Slicing a valley into transverse oscillators

A particle in two dimensions has H = −∇² + V with V = (4x² + 1)²(y − x²/2)² (ħ²/2m = 1). E₀ is its lowest energy. Bound E₀ from below by solving for y at fixed x, and from above by a trial state.

Bounds are rounded outwards (lower ones down, upper ones up). Gaps and percentages come from the rounded numbers as printed.

At fixed x the y oscillator has energy at least 4x² + 1. So E₀ is at least the lowest level of a particle on the line, for which now V = 4x² + 1. That confines, though the valley's floor is flat. Its ground state is even, so work on x > 0. For real W(x), integrating ‖ψ′ + Wψ‖² by parts gives H = A†A + U, with A = d/dx + W and U = V + W′ − W² (W(0) = 0 leaves no boundary term). As A†A ≥ 0, E₀ ≥ inf U, and a number lies under U if the difference can be written with no negative term.

With W = ax, U = (4 − a²)x² + a + 1, and inf U is largest near a = 2.00. For W = 2x,
  W′ = 2 and W² = 4x²
  U = 3
so E₀ ≥ 3.

Upper bound, in the plane. Under ψ², let x and y − κx²/2 be independent Gaussians with variances α and β, and means 0. The Gaussian has ⟨H⟩ = 1/(4α) + 1/(4β) + ακ²/(4β) + β(48α² + 8α + 1) + (1 − κ)²(420α⁴ + 30α³ + 3α²/4), and α = 1/6, β = 1/4 and κ = 2/3 give E₀ ≤ 3/2 + 1 + 2/27 + 11/12 + 209/3888 = 13781/3888 < 3.55.

So 3.00 ≤ E₀ ≤ 3.55, a gap of 17% of the zero-point energy. Numerically (uncertified) E₀ ≈ 3.312. On the same scale the lower bound misses it by 9.4%, and the upper by 7.2%. The problem on the line has its level near 3.000, so slicing causes 100% of the best lower bound's miss.